Band bottom of a rectangular array of dots and antidots with plane group pg

A particle in the infinite continuum has H = −∇²/(4π²) + V. The cell is spanned by perpendicular vectors of lengths 1 and 1.5. With centres in fractional coordinates, V = −3 in discs of radius 0.15 centred at (0.2, 0.2) and (0.8, 0.7); V = 3 in discs of radius 0.11 centred at (0.45, 0.45) and (0.55, 0.95); and V = 0 elsewhere. Bound its least energy E₀.

Bounds are rounded outwards (lower ones down, upper ones up), and each term in a sum's upper bound is rounded up. Percentage widths come from the printed numbers.

The discs fill f = 2×π×0.15²/1.5 ≈ 0.09425 and 2×π×0.11²/1.5 ≈ 0.05068 of the cell. So ⟨V⟩ ≈ −0.1307, its variance is σ² ≈ 1.2873, and −3 ≤ E₀ ≤ −0.130. Wave vectors are listed in the reciprocal basis, so exp(2πi G·r) is periodic for integers G = (h, j), and |G|² = h² + (4/9)j². The ground state is periodic, and every wave but the constant has kinetic energy t = |G|² ≥ 4/9. Temple's bound fails, since 4/9 − 3 doesn't exceed ⟨V⟩. Capping all those t at 4/9 lowers H to 4/9 + V minus 4/9 times the projector on the constant. So E is a lower bound if 4/9 + V − E is positive, with harmonic mean at least 4/9. At E = −2.604 that mean is 1/(0.09425/(4/9 − 0.396) + 0.05068/(4/9 + 5.604) + 0.85507/(4/9 + 2.604)) ≈ 0.4475.

The Fourier coefficients are V(G) = Σ V f F S, where F = 2J₁(x)/x at x = 2π|G| × radius, and S is the mean of exp(−2πi G·r) over the centres. Let w sum |V(G)|² over a set of equivalent G, so that by Parseval the w total σ². Among the first shells, it vanishes for (0, 1) and (0, 3). Off the constant, H ≥ t − 3, so by the Schur complement any E below −23/9 with Σ w/(t − 3 − E) ≤ ⟨V⟩ − E is a lower bound. Try E = −2.556, with F and w calculated from unrounded values:

G | count | t | x | F | S | w | w/(t − 0.444) ≤
(1, 0) | 2 | 1 | 0.94, 0.69 | 0.893, 0.941 | 0.309, −0.951 | 0.091738 | 0.1650
(1, 1) | 4 | 13/9 | 1.13, 0.83 | 0.848, 0.916 | −0.905 − 0.294i, −0.095 + 0.294i | 0.21539 | 0.2153
(0, 2) | 2 | 16/9 | 1.26, 0.92 | 0.815, 0.898 | −0.809 − 0.588i, 0.809 + 0.588i | 0.26932 | 0.2020
(1, 2) | 4 | 25/9 | 1.57, 1.15 | 0.722, 0.843 | −0.25 − 0.182i, −0.769 − 0.559i | 0.01386 | 0.0060
(2, 0) | 2 | 4 | 1.88, 1.38 | 0.617, 0.779 | −0.809, 0.809 | 0.11234 | 0.0316
(2, 1) | 4 | 40/9 | 1.99, 1.46 | 0.581, 0.757 | −0.559 − 0.182i, 0.182 − 0.559i | 0.05565 | 0.0140

The remaining 0.529002, or 41% of σ², has t ≥ 5 and adds at most 0.1162. The total, 0.7501, is under ⟨V⟩ − E ≥ 2.4253, so E₀ ≥ −2.556, which beats −2.604.

Now keep all waves below t = Λ, and write [g] for a function's matrix in them. Schur's bound subtracts ([V²] − [V]²)/(Λ − 3 − E) from [V]. Capping the kinetic energy at Λ replaces [V] by [1/(Λ + V − E)]⁻¹ − Λ + E, since a positive g is at least [1/g]⁻¹. Either way, E is a lower bound if t plus that matrix has no eigenvalue below E.

waves | Λ | Ritz (upper) | Schur | capped | width/(⟨V⟩ − E₀) | time
1 | 4/9 | −0.13 | −3.01 | −2.61 | 333% | 5 ms
9 | 16/9 | −0.40 | −2.28 | −1.68 | 172% | 6 ms
27 | 52/9 | −0.76 | −1.11 | −0.99 | 31% | 7 ms
65 | 136/9 | −0.867 | −0.905 | −0.900 | 4.4% | 16 ms
199 | 388/9 | −0.8742 | −0.8811 | −0.8808 | 0.89% | 0.1 s
599 | 128 | −0.8756 | −0.8771 | −0.8771 | 0.20% | 1.9 s

So −0.8771 ≤ E₀ ≤ −0.8756. The table's percentages take ⟨V⟩ − E₀ as 0.7449. From 65 waves on, the width falls about as Λ^−1.4. The Ritz state has kinetic energy 0.86, and 58% and 0.26% of its weight in the two sets of discs, which fill 9.4% and 5.1%.

Second-order perturbation theory has Σw/t ≈ 0.09174 + 0.14912 + 0.15149 + 0.00499 + 0.02809 + 0.01252, plus at most 0.1059. Its energy, in [−0.675, −0.568], is provably too high.

At other strengths:

V scaled by | ⟨V⟩ | capped, one wave | E₀ from 199 waves
−1 | 0.131 | −2.582 | [−0.3620, −0.3542]
0.25 | −0.033 | −0.385 | [−0.0665, −0.0662]
1 | −0.131 | −2.604 | [−0.8808, −0.8742]
4 | −0.523 | −11.599 | [−8.344, −8.270]